SU(2) electrons at fillings 1/2, 3/5 and 11/10 of bilayer graphene's N = 2 Landau level, above a metal gate

Electrons with two degenerate flavours on the infinite plane are confined to bilayer graphene's N = 2 Landau level, with ν particles per flux quantum. Lengths are in magnetic lengths ℓ, and energies in e²/ℓ. A metal plane at distance 4 gives each charge an opposite image. The pair potential is v(r) = 1/r − 1/√(r² + 64), with transform v̂(k) = 2π(1 − exp(−8k))/k. The level's form factor is F = 1 − (1/2)x + (1/16)x², with x = k². We bound ε, the least interaction energy per particle less the uniform mean field, over all flavour states, in this projected model.

Bounds are rounded outwards: lower ones and their terms down, and upper ones (the trial states' energies) up. Gaps and percentages come from the printed numbers.

The guiding centres Rⱼ have a structure factor s = ⟨|Σⱼ exp(ik·Rⱼ)|²⟩/N ≥ 0, averaged over angles and without the mean density's peak. Write x = k² and [f] = ∫s f exp(−x/2) dx. A particle has on average aₘ = 2ν − 2(−1)ᵐ + [Lₘ] ≥ 0 partners of relative angular momentum m, with Laguerre's Lₘ(x). Swapping a pair's flavours gives −(−1)ᵐ, so the SU(2) generators' structure factor, also nonnegative, has moments [Lₘ]′ = 3 − (3/2)aₘ for even m and −3 + (1/2)aₘ for odd m. Pairs of holes can't be negative in number either, so aₘ ≥ 12 − 12/ν for odd m and 4 − 4/ν for even m. With U = (1 − (1/2)x + (1/16)x²)² v̂/(4π), ε = ε₀ + [U]/2, where ε₀ = −½∫U exp(−x/2) dx = −0.31465, rounded down. Since s ≥ 0, any W ≤ U has [W] ≤ [U], and any Y ≥ 0 has [Y] ≥ 0. A certificate is a W whose moment the constraints bound from below. Interval arithmetic proves each inequality for all x > 0.

ν = 1/2.
W = 0.00135L₁ + 0.00467L₂ + 0.00462L₄ + 0.00226L₆ + 0.00111L₇ = 0.01401 − 0.0505x + 0.0896x²/2 − 0.10253x³/6 + 0.07737x⁴/24 − 0.03687x⁵/120 + 0.01003x⁶/720 − 0.00111x⁷/5040 ≤ U

x | 0.5 | 1 | 2.2 | 3.3 | 5.3 | 6.2 | 10 | 15
U | 0.4130 | 0.1582 | 0.0138 | 0.0003 | 0.0024 | 0.0184 | 0.8005 | 7.383
W | −0.0020 | −0.0058 | −0.0010 | 0.0002 | 0.0024 | 0.0128 | 0.1414 | 2.596

So [W] = 0.01818 − 0.02802ν + 0.00135a₁ + 0.00467a₂ + 0.00462a₄ + 0.00226a₆ + 0.00111a₇, and ε ≥ −0.3147 + 0.0020 = −0.3127.

ν = 3/5.
W = 0.00191L₂ + 0.00171L₄ + 0.00202L₆ + 0.00068L₇ = 0.00632 − 0.02754x + 0.05675x²/2 − 0.07104x³/6 + 0.05581x⁴/24 − 0.0264x⁵/120 + 0.00678x⁶/720 − 0.00068x⁷/5040 ≤ U

x | 0.5 | 1 | 2 | 3.2 | 5.4 | 7 | 10 | 15
U | 0.4130 | 0.1582 | 0.0221 | 0.0004 | 0.0032 | 0.0598 | 0.8005 | 7.383
W | −0.0017 | −0.0026 | 0.0008 | 0.0004 | 0.0032 | 0.0253 | 0.0500 | 0.8886

So [W] = 0.00992 − 0.01264ν + 0.00191a₂ + 0.00171a₄ + 0.00202a₆ + 0.00068a₇, and ε ≥ −0.31465 + 0.00116 = −0.31349.

ν = 11/10. No short certificate was found that gains much.

Upper bounds come from Hartree–Fock states with full flavours and one partly filled. Uniform occupation f of a flavour gives its particles fε₀. Each crystal starts as named and is iterated towards self-consistency, which changes its pattern where marked.

State | ν = 1/2 | ν = 3/5 | ν = 11/10
uniform occupation | −0.157 | −0.1887 | −0.2889
stripes | −0.255 (period 4.3) | −0.2658 (period 4.4) | −0.2985 (period 6.6)
triangular Wigner crystal | −0.263 | −0.2776 (of holes) | −0.3013
triangular crystal of 2-particle bubbles | −0.258 | −0.2668 (of holes) | −0.3003 (relaxed to a honeycomb)
triangular crystal of 3-particle bubbles | −0.246 | −0.2485 (of holes) | –
triangular crystal of 4-particle bubbles | −0.229 | −0.2275 (of holes) | –

Optimized lower bounds follow, first from the pair constraints up to a given m, and last with one group of them left out.

Constraints | ν = 1/2 | ν = 3/5 | ν = 11/10 | Time
s ≥ 0 alone | −0.315 | −0.3147 | −0.3147 | –
m ≤ 1 | −0.315 | −0.3147 | −0.3147 | 0.03 s
m ≤ 3 | −0.315 | −0.3147 | −0.3147 | 0.03 s
m ≤ 5 | −0.315 | −0.3147 | −0.3147 | 0.04 s
m ≤ 7 | −0.313 | −0.3135 | −0.3147 | 0.08 s
m ≤ 11 | −0.313 | −0.3135 | −0.3146 | 0.1 s
m ≤ 15 | −0.313 | −0.3135 | −0.3146 | 0.2 s
m ≤ 19 | −0.313 | −0.3135 | −0.3146 | 0.2 s
m ≤ 19 without aₘ ≥ 0 | −0.315 | −0.3147 | −0.3146 | –
m ≤ 19 without the flavour channel | −0.313 | −0.3135 | −0.3146 | –
m ≤ 19 without hole pairs | – | – | −0.3147 | –

With gaps relative to the best trial energy:
At ν = 1/2, −0.3127 ≤ ε ≤ −0.263 (19%); at maximal polarization, the pair constraints of the one partly filled flavour give no better bound.
At ν = 3/5, −0.31349 ≤ ε ≤ −0.2776 (13%); at maximal polarization, the pair constraints of the one partly filled flavour give ε ≥ −0.3050.
At ν = 11/10, −0.3146 ≤ ε ≤ −0.3013 (4.4%); at maximal polarization, the pair constraints of the one partly filled flavour give ε ≥ −0.3019.

The first amplitudes at the relaxations' optima are uncertified, and 0 means under 0.0005. They're left out for ν = 11/10.

m | 0 | 1 | 2 | 3 | 4 | 5 | 6 | 7
pseudopotential Vₘ | 0.493 | 0.356 | 0.273 | 0.193 | 0.168 | 0.129 | 0.108 | 0.0928
ν = 1/2: aₘ with pair constraints | 0.08 | 0 | 0 | 4.75 | 0 | 1.51 | 0 | 0
in the best trial state | 0 | 1.18 | 0 | 2.57 | 0 | 1.99 | 0 | 1.50
ν = 3/5: aₘ with pair constraints | 0.29 | 0.34 | 0 | 4.79 | 0 | 2.42 | 0 | 0
in the best trial state | 0 | 1.72 | 0 | 2.67 | 0 | 2.74 | 0 | 2.19